Anisotropic Rabi model with a Stark term: seventh level of a sector

A doublet (σz = ±1, σ₊ = σ₋† = |↑⟩⟨↓|) couples to an untruncated oscillator a. In units of a's quantum,
H = a†a + 2.5σz + 0.1σz a†a + 0.2(aσ₊ + a†σ₋) + 1.5(a†σ₊ + aσ₋).
Enclose the seventh-lowest eigenvalue E among the states that H connects to |0,↓⟩ (no quanta).

Bounds are rounded outwards (lower ones down, upper ones up). Gaps come from the printed numbers.

aσ₊ annihilates |0,↓⟩, and a†σ₊ and a†σ₋ alternately generate |0,↓⟩, |1,↑⟩, |2,↓⟩, |3,↑⟩, |4,↓⟩, …. In this chain d(n) = ⟨n|H|n⟩ and β(n) = ⟨n−1|H|n⟩², counting sites from 0.
|2j,↓⟩: d(2j) = 2j − 2.5 − 0.1(2j) = 1.8j − 2.5, β(2j) = 0.04(2j).
|2j+1,↑⟩: d(2j+1) = (2j+1) + 2.5 + 0.1(2j+1) = 2.2j + 3.6, β(2j+1) = 2.25(2j+1).
Thus d = −2.5, 3.6, −0.7, 5.8, 1.1, 8, 2.9, 10.2, … and β = 0, 2.25, 0.08, 6.75, 0.16, 11.25, 0.24, 15.75, ….

For any weight q > 0, a link can lower the energy by at most qψ(n)² + (β/q)ψ(n−1)², by a completed square. So H ≥ diag R, with R(n) = d(n) − q(n) − β(n+1)/q(n+1) and q(0) = 0. For the tail, q(2j) = 0.125(2j) and q(2j+1) = 0.9(2j+1) give
R(2j) = 1.8j − 2.5 − 0.125(2j) − 2.5 = 1.55j − 5,
R(2j+1) = 2.2j + 3.6 − 0.9(2j+1) − 0.32 = 0.4j + 2.38.
Beyond site 15, R(n) ≥ R(17) = 5.58 ≥ x = 4.098, so there the pivots of H − x, eliminated inwards by p(n) = d(n) − x − β(n+1)/p(n+1), are at least q(n). From q(16) = 2, rounding down:
p(15): 14.902 − 0.64/2 → 14.582
p(14): 6.002 − 33.75/14.582 → 3.687
p(13): 12.702 − 0.56/3.687 → 12.55
p(12): 4.202 − 29.25/12.55 → 1.871
p(11): 10.502 − 0.48/1.871 → 10.245
p(10): 2.402 − 24.75/10.245 → −0.014
p(9): 8.302 + 0.4/0.014 → 36.873
p(8): 0.602 − 20.25/36.873 → 0.052
p(7): 6.102 − 0.32/0.052 → −0.052
p(6): −1.198 + 15.75/0.052 → 301.686
p(5): 3.902 − 0.24/301.686 → 3.901
p(4): −2.998 − 11.25/3.901 → −5.882
p(3): 1.702 + 0.16/5.882 → 1.729
p(2): −4.798 − 6.75/1.729 → −8.702
p(1): −0.498 + 0.08/8.702 → −0.489
p(0): −6.598 + 2.25/0.489 → −1.997
With six negative pivots, Sylvester's law of inertia allows at most six levels below x, so E ≥ 4.098.

Cutting the chain after site 15 can only raise each level (Ritz). At x = 4.1, rounding up:
p(15): 14.9 → 14.9
p(14): 6 − 33.75/14.9 → 3.735
p(13): 12.7 − 0.56/3.735 → 12.551
p(12): 4.2 − 29.25/12.551 → 1.87
p(11): 10.5 − 0.48/1.87 → 10.244
p(10): 2.4 − 24.75/10.244 → −0.016
p(9): 8.3 + 0.4/0.016 → 33.3
p(8): 0.6 − 20.25/33.3 → −0.008
p(7): 6.1 + 0.32/0.008 → 46.1
p(6): −1.2 − 15.75/46.1 → −1.541
p(5): 3.9 + 0.24/1.541 → 4.056
p(4): −3 − 11.25/4.056 → −5.773
p(3): 1.7 + 0.16/5.773 → 1.728
p(2): −4.8 − 6.75/1.728 → −8.706
p(1): −0.5 + 0.08/8.706 → −0.49
p(0): −6.6 + 2.25/0.49 → −2.008
Seven are negative, so E < 4.1.

Likewise, with more digits and enough sites to converge, for levels 1 to 8:
level | uncoupled | lower | upper
1 | −2.5 | −2.8520 | −2.8519
2 | −0.7 | −1.6314 | −1.6313
3 | 1.1 | −0.2886 | −0.2885
4 | 2.9 | 1.1274 | 1.1275
5 | 3.6 | 2.5943 | 2.5944
6 | 4.7 | 3.9580 | 3.9581
7 | 5.8 | 4.0991 | 4.0992
8 | 6.5 | 5.6337 | 5.6338
Levels 6 and 7 stay at least 0.141 apart.

Levels 6 to 8 have the mean spacing D ≈ 0.838. Each row is a separate certificate, whose pivots keep more digits than the worked ones.
last site kept | lower (pivots) | upper (chain cut there) | gap/D | time
6 | 1.20 (tail) | 9.41 | 9.8 | 3 ms
7 | 1.20 (tail) | 9.38 | 9.8 | 3 ms
9 | 2.75 (tail) | 6.73 | 4.7 | 3 ms
12 | 4.094 | 4.126 | 0.038 | 5 ms
14 | 4.09911 | 4.09942 | 3.7e-4 | 4 ms
17 | 4.099158665 | 4.099158692 | 3.2e-8 | 4 ms
(tail): set by the least R further out.

The uncertified eigenvector's largest weights are 76.4% on |10,↓⟩, 18.0% on |11,↑⟩ and 2.6% on |8,↓⟩, with ⟨a†a⟩ ≈ 10.2 and ⟨σz⟩ ≈ −0.630.